A quantum dot of 19 unit cubes in four layers

Layer 1:
· · · · ·
· · A B ·
· · C · ·
· D · · ·

Layer 2:
· · · E ·
· · · F G
· · H I ·
J K L M ·

Layer 3:
· · · · ·
· · · · ·
· N O P ·
· Q R · ·

Layer 4:
· · · · ·
· · · · ·
· · · · ·
· · S · ·

Layers are stacked along z, with x to the right and y up the page. Bound the lowest eigenvalue λ of the continuum −∇² in the union of A to S, with ψ = 0 on its surface. Then bound the probabilities of some well-occupied cubes.

Bounds, including those on probabilities, are rounded outwards (lower ones down, upper ones up). Gaps and the probabilities' ranges come from the printed bounds.

Enlarging the dot lowers λ, so the enclosing 5×4×4 box gives λ ≥ π²(1/25 + 1/16 + 1/16) ≥ 1.628. The ball of the same volume 19, with a radius just under 1.6554, lies lower too (Faber–Krahn), so λ ≥ π²/1.6554² ≥ 3.601. Along a wall-to-wall chord of length ℓ, the kinetic energy is at least π²/ℓ² per unit probability. Summed over the axis-parallel chords through a point, 1/ℓ² is 1/16 + 1/9 + 1/4 = 61/144 in L; 1/9 + 1/9 + 1/4 = 17/36 in O; 1/16 + 1/4 + 1/4 = 9/16 in F and I; 1/9 + 1/4 + 1/4 = 11/18 in H, Q and R; 1/16 + 1/16 + 1 = 9/8 in M; 1/16 + 1/9 + 1 = 169/144 in K; and no less in A, B, C, D, E, G, J, N, P and S. So λ ≥ 61π²/144 ≥ 4.180.

A plane section, which costs at least its own lowest level (certified separately), can replace two of the chords. Each cube then pays for its section and for the chord normal to it.

normal | sections and their lower bounds | a cheapest cube | λ ≥
x | ACHLORS 4.47; BEFIMP 7.26; DKNQ 9.35; G, J 19.73 | L: 4.47 + π²/16 | 5.08
y | DJKLMQRS 4.00; CHINOP 4.47; ABFG 8.58; E 19.73 | M: 4.00 + π²/16 | 4.61
z | EFGHIJKLM 4.46; NOPQR 4.69; ABC 9.58; D, S 19.73 | H: 4.46 + π²/9 | 5.55

The inscribed 2×2×1 box HILM gives λ ≤ 3π²/2 ≤ 14.81. A better trial state mixes the normalized ground states of four boxes, each extended by zero: u₁ on HILM (2×2×1, level 14.81), u₂ on HIOP (2×1×2, level 14.81), u₃ on HLOR (1×2×2, level 14.81) and u₄ on KLQR (2×1×2, level 14.81). Where they overlap, (∫uᵢuⱼ, ∫∇uᵢ·∇uⱼ) is (0.360, 2.67) for u₁u₂, u₁u₃, u₂u₃ and u₃u₄; (0.114, 0.283) for u₁u₄. These are rounded to the safe side, and ψ = 9u₁ + 8u₂ + 10u₃ + 7u₄ has ∫ψ² ≥ 533.004 and ∫|∇ψ|² ≤ 6055.878, so λ ≤ 11.37.

Hersch's method gives each shared face its own number p, and adds p∫ψ² over that face to the energy on one side and −p∫ψ² on the other, which changes nothing in total. Each cube then separates into intervals with these Robin coefficients at their ends (∞ at walls), and λ is at least the lowest cube's level. The table gives each interval's two coefficients and its ground state, with rounded constants and coordinates measured within the cube, and adds up the exact levels, each rounded down.

cube | x ends: ground state | y | z | level ≥
A | (∞, −0.3): sin(1.35x) | (−2.1, ∞): sinh(2.03(1−y)) | (∞, ∞): sin(πz) | 1.82 − 4.12 + 9.86 = 7.56
B | (0.3, ∞): sin(1.74(1−x)) | (∞, ∞): sin(πy) | (∞, −2.3): sinh(2.25z) | 3.03 + 9.86 − 5.06 = 7.83
C | (∞, ∞): sin(πx) | (∞, 2.1): sin(2.31y) | (∞, −2.7): sinh(2.67z) | 9.86 + 5.33 − 7.16 = 8.03
D | (∞, ∞): sin(πx) | (∞, ∞): sin(πy) | (∞, −3.4): sinh(3.39z) | 9.86 + 9.86 − 11.51 = 8.21
E | (∞, ∞): sin(πx) | (−3.4, ∞): sinh(3.39(1−y)) | (∞, ∞): sin(πz) | 9.86 − 11.51 + 9.86 = 8.21
F | (∞, 3.4): sin(2.51x) | (−2, 3.4): sinh(1.98(1−y) + 0.67) | (2.3, ∞): sin(2.35(1−z)) | 6.28 − 3.93 + 5.50 = 7.85
G | (−3.4, ∞): sinh(3.39(1−x)) | (∞, ∞): sin(πy) | (∞, ∞): sin(πz) | −11.51 + 9.86 + 9.86 = 8.21
H | (∞, 0.7): sin(1.92x) | (0.2, ∞): sin(1.69(1−y)) | (2.7, −0.2): sin(1.02z + 0.36) | 3.68 + 2.85 + 1.03 = 7.56
I | (−0.7, ∞): sin(0.921(1−x)) | (1.1, 2): cos(1.54y − 0.62) | (∞, 1.4): sin(2.15z) | 0.84 + 2.36 + 4.61 = 7.81
J | (∞, −3.4): sinh(3.39x) | (∞, ∞): sin(πy) | (∞, ∞): sin(πz) | −11.51 + 9.86 + 9.86 = 8.21
K | (3.4, −1.4): sinh(1.31x + 0.41) | (∞, ∞): sin(πy) | (3.4, −1): sinh(0.751z + 0.22) | −1.73 + 9.86 − 0.57 = 7.56
L | (1.4, 1.5): cos(1.52x − 0.74) | (∞, −0.2): sin(1.43y) | (∞, 0.4): sin(1.79z) | 2.31 + 2.05 + 3.20 = 7.56
M | (−1.5, ∞): sinh(1.29(1−x)) | (∞, −1.1): sinh(0.553y) | (∞, ∞): sin(πz) | −1.66 − 0.31 + 9.86 = 7.89
N | (∞, −1.6): sinh(1.43x) | (−1, ∞): (1−y) | (∞, ∞): sin(πz) | −2.04 + 9.86 = 7.82
O | (1.6, 1.3): cos(1.52x − 0.81) | (0, ∞): cos(πy/2) | (0.2, ∞): sin(1.69(1−z)) | 2.30 + 2.46 + 2.85 = 7.61
P | (−1.3, ∞): sinh(0.978(1−x)) | (∞, ∞): sin(πy) | (−1.4, ∞): sinh(1.14(1−z)) | −0.96 + 9.86 − 1.31 = 7.59
Q | (∞, −1.2): sinh(0.790x) | (∞, 1): sin(2.03y) | (1, ∞): sin(2.03(1−z)) | −0.63 + 4.11 + 4.11 = 7.59
R | (1.2, ∞): sin(2.09(1−x)) | (∞, 0): sin(πy/2) | (−0.4, 3.4): sin(0.893(1−z) + 0.26) | 4.37 + 2.46 + 0.79 = 7.62
S | (∞, ∞): sin(πx) | (∞, ∞): sin(πy) | (−3.4, ∞): sinh(3.39(1−z)) | 9.86 + 9.86 − 11.51 = 8.21

Hence λ ≥ 7.56, set by A, H, K and L, which beats the planes' 5.55. Subdividing tightens this. Each row below uses the optimal p on its grid for the lower bound, and Rayleigh–Ritz with piecewise triquadratic functions for the upper one. Graded parts grow as 1:3:5 from both ends.

parts per side | numbers p | functions | lower | upper | gap/upper | time
1 | 24 | 48 | 7.65 | 9.36 | 18% | 9 ms
2 equal | 324 | 744 | 8.10 | 9.08 | 11% | 40 ms
4 equal | 3120 | 7728 | 8.49 | 8.98 | 5.5% | 0.6 s
4 graded | 3120 | 7728 | 8.61 | 8.94 | 3.7% | 0.7 s
6 graded | 11124 | 28248 | 8.75 | 8.92 | 1.9% | 5.9 s

Add a potential ±v where the ground state has probability P. As a trial state it gives λ(±v) ≤ λ ± vP, so with λ ≤ 8.92, Hersch's lower bounds on λ(+v) and λ(−v) confine P.

place | v | λ(+v) ≥ | λ(−v) ≥ | proved range of P | best trial state
H | 5 | 9.30 | 7.20 | 7.6% to 34.4% | 19.5%
L | 5 | 9.28 | 7.29 | 7.2% to 32.6% | 18.4%
O | 5 | 9.27 | 7.30 | 7.0% to 32.4% | 18.3%